A spin-2 Bose gas with collision energies 2, 0, 1: bounds for all particle numbers

N bosons of spin f = 2 share one spatial mode, so each has 5 states. With n_F the number of pairs of total spin F = 0, 2, 4,
H = 2 n₀ + n₄.
Bound the ground-state energy E_N for every N, and the energy per pair e = lim 2E_N/N².

After allowing for any numerical error, bounds are rounded outwards (lower ones down, upper ones up).

The energy per pair is linear in the fractions x_F of pairs with each F, and any condensate bounds it from above. In one Zeeman state the x_F are squared Clebsch–Gordan coefficients, and the energies are about 1 for |2⟩, 0.5714 for |1⟩ and 0.9143 for |0⟩. The lowest has x = (0, 3/7, 4/7). Among all superpositions of two Zeeman states, the following have the two lowest interior minima. The state √p |2⟩ + √(1 − p) |−1⟩ has p² + (4/7) (1 − p)² + (2/7) p(1 − p), which is 3/7 ≤ 0.429 at p = 1/3. The state √p |2⟩ + √(1 − p) |0⟩ has p² + (32/35) (1 − p)² + (6/7) p(1 − p), which is 179/259 ≤ 0.692 at p = 17/37. A search over all 5 amplitudes finds nothing below the best of these, so e ≤ 0.429, with x ≈ (0, 0.571, 0.429).

For k = 1, …, 4, the rank-k multipole's square, N + 2 Σ R_k(F) n_F with the 6j symbol R_k(F) = 5{2 2 F; 2 2 k}, isn't negative. So G_k = Σ R_k(F) x_F ≥ −1/(N − 1), which tends to 0. Minimizing over the x_F under such conditions bounds e from below. Start from e ≥ 0 at x₂ = 1, and each time impose the violated one that gains most.
1. G₁ = (−6 x₀ − 3 x₂ + 4 x₄)/6 is −0.5 there. Imposing G₁ ≥ 0 gives e ≥ 0.428, at x₂ = 4/7 and x₄ = 3/7. In its place, G₂ (which was −0.21) would give 0.352.
All 4 now hold. As Σ x_F = 1,
2 x₀ + x₄ = 3/7 + (6/7) G₁ + (17/7) x₀,
so for every N, (3/7) N(N − 1) − (6/7) N ≤ 2E_N ≤ (3/7) N(N − 1).

The two sides meet: e = 3/7, against a mean of 11/15 over all pair states. So the condensate √(1/3) |2⟩ + √(2/3) |−1⟩ is a global minimum, and any other also has G₁ = x₀ = 0. Unrounded, the best condensate has G₁ = 0, G₂ = 0, G₃ ≈ 0.36, G₄ ≈ 0.17.

At finite N, the bounds on E_N are:
N | ≥ (same certificate) | ≥ (linear program at this N) | ≤ (diagonalization) | ≤ (condensate)
9 | 11.5 | 11.5 | 11.6 | 15.5
12 | 23.1 | 23.1 | 23.2 | 28.3
16 | 44.5 | 44.5 | 45.1 | 51.5
24 | 108.0 | 108.0 | 108.1 | 118.3
40 | 317.1 | 317.1 | 317.6 | 334.3